Order of two Bloch levels at Γ in a hexagonal lattice with plane group p31m

A particle in the infinite continuum has H = −∇² + V, with

V = 2 C₁
C₁ = sin(3x − 2y) + sin(3x − y) − sin(2x − 3y) − sin(2x + y) − sin(x − 3y) − sin(x + 2y)

The coordinates are the phases bᵢ·r of the cell's reciprocal basis, so ∇² = ∂x² + ∂x∂y + ∂y², with energies in units of ħ²b₁²/2m. Reciprocal vectors G = (h, j) have integer entries, and |G|² = h² + hj + j².

At Bloch vector k = (0, 0), sector A is even under (x, y) → (−x, −x + y) and (y, x). Sector B is odd under (−x, −x + y) and (x − y, −y). Bound their lowest levels, E_A and E_B, and Δ = E_B − E_A.

Bounds are rounded outwards (lower ones down, upper ones up), and each term in a sum's upper bound is rounded up. Percentages, and bounds on Δ for this V, come from the printed numbers.

Term by term V ≥ −(2×6) = −12, and subdividing the cell proves V ≥ v = −8.79.

Sector A has symmetrized waves of kinetic energy 0, 1, 3, …, of which two are needed.

function | kinetic energy t | mean square
f₁ = 1 | 0 | 1
f₂ = sin(3x − 2y) + sin(3x − y) − sin(2x − 3y) − sin(2x + y) − sin(x − 3y) − sin(x + 2y) | 7 | 3

C₁f₁ = f₂
Vf₁ = 2 f₂

So f₁ has energy θ = 0, and squared couplings (after normalization) w₂ = 2²×3 = 12. W = V − v is nonnegative with mean 8.79 in f₁, so Cauchy–Schwarz gives W ≥ |Wf₁⟩⟨Wf₁|/⟨f₁, Wf₁⟩ (Aronszajn). This rank-one term lifts the lowest level of −∇² + v from −8.79 to at least E, for any E between that and the next level, −7.79, at which Σ w/(t + v − E) ≤ 8.79²/(E + 8.79) − 8.79. At E = −7.8 the left side is 12/6.01 ≤ 1.997 and the right is at least 69.254, so E_A ≥ −7.8. V averages 0 in f₂, so f₁ + u f₂ has energy (12 u + 21 u²)/(1 + 3 u²), and u = −0.24 gives E_A ≤ −1.42.

Sector B starts at t = 1, 4, 7, …, of which three are needed.

function | t | mean square
g₁ = sin x − sin y − sin(x − y) | 1 | 3/2
g₂ = cos(3x − 2y) − cos(3x − y) − cos(2x − 3y) + cos(2x + y) + cos(x − 3y) − cos(x + 2y) | 7 | 3
g₃ = cos(4x − 3y) − cos(4x − y) − cos(3x − 4y) + cos(3x + y) + cos(x − 4y) − cos(x + 3y) | 13 | 3

C₁g₁ = −(1/2) g₂ + (1/2) g₃
Vg₁ = −g₂ + g₃

Here θ = 1, and w₂ = 1²×2 = 2 and w₃ = 1²×2 = 2. Now W has mean 8.79, and E = −4.8 lies between −7.79 and −4.79. The sum is 2/3.01 + 2/9.01 ≤ 0.665 + 0.222 = 0.887, against 8.79²/2.99 − 8.79 ≥ 17.05, so E_B ≥ −4.8. V averages 0 in g₂, so g₁ + u g₂ has energy (1 − 4 u + 14 u²)/(1 + 2 u²), and u = 0.16 gives E_B ≤ 0.69.

So far −3.38 ≤ Δ ≤ 8.49, which leaves the order open. Now let P project on a sector's n functions of least kinetic energy, listed above or not. Ritz's upper bound ignores the rest. Schur's lower bound keeps the couplings to them, but lowers V to −8.79 among them. Aronszajn's lowers W = V + 8.79 ≥ 0 to WP(PWP)⁻¹PW, and also bounds the second level, which Temple's inequality needs.

sector | n | Ritz (upper) | Schur | Aronszajn | Temple | (upper − best lower)/splitting | time
A | 1 | 0.00 | −7.80 | −7.80 | no bound | 300% | 3 ms
A | 4 | −0.23 | −5.43 | −4.88 | no bound | 179% | 3 ms
A | 10 | −1.92 | −2.32 | −2.23 | −6.20 | 12% | 3 ms
A | 22 | −2.1251 | −2.1310 | −2.1306 | −2.2702 | 0.21% | 4 ms
A | 49 | −2.1297029 | −2.1297091 | −2.1297089 | −2.1300635 | 0.00023% | 7 ms
B | 1 | 1.00 | −4.80 | −4.80 | no bound | 223% | 3 ms
B | 4 | 0.66 | 0.09 | 0.15 | no bound | 20% | 3 ms
B | 10 | 0.482 | 0.468 | 0.468 | 0.404 | 0.54% | 3 ms
B | 22 | 0.472958 | 0.472877 | 0.472878 | 0.471907 | 0.0031% | 4 ms
B | 51 | 0.47289205 | 0.47289201 | 0.47289201 | 0.47289114 | 1.5×10⁻⁶% | 7 ms

Hence 2.60259491 ≤ Δ ≤ 2.60260095, and A is lower. Among all the levels at this k (uncertified), E_A is band 1 and E_B is band 7.

First-order perturbation theory gives Δ = 1. Second order gives 0 − 12/7 ≈ −1.714 for A, which is provably too high, by about 16% of |Δ|. For B it gives 1 − 2/6 − 2/12 ≈ 0.500, which is provably too high, by about 1.0% of |Δ|.

With λV in place of V, the two unrounded second-order sums predict Δ ≈ 1 + 1.214 λ².

λ | predicted | certified Δ
−1 | 2.21 | [2.60, 2.61]
0.25 | 1.08 | [1.07, 1.08]
0.5 | 1.30 | [1.33, 1.34]
1 | 2.21 | [2.60, 2.61]
2 | 5.86 | [6.22, 6.23]
4 | 20.4 | [13.0, 13.1]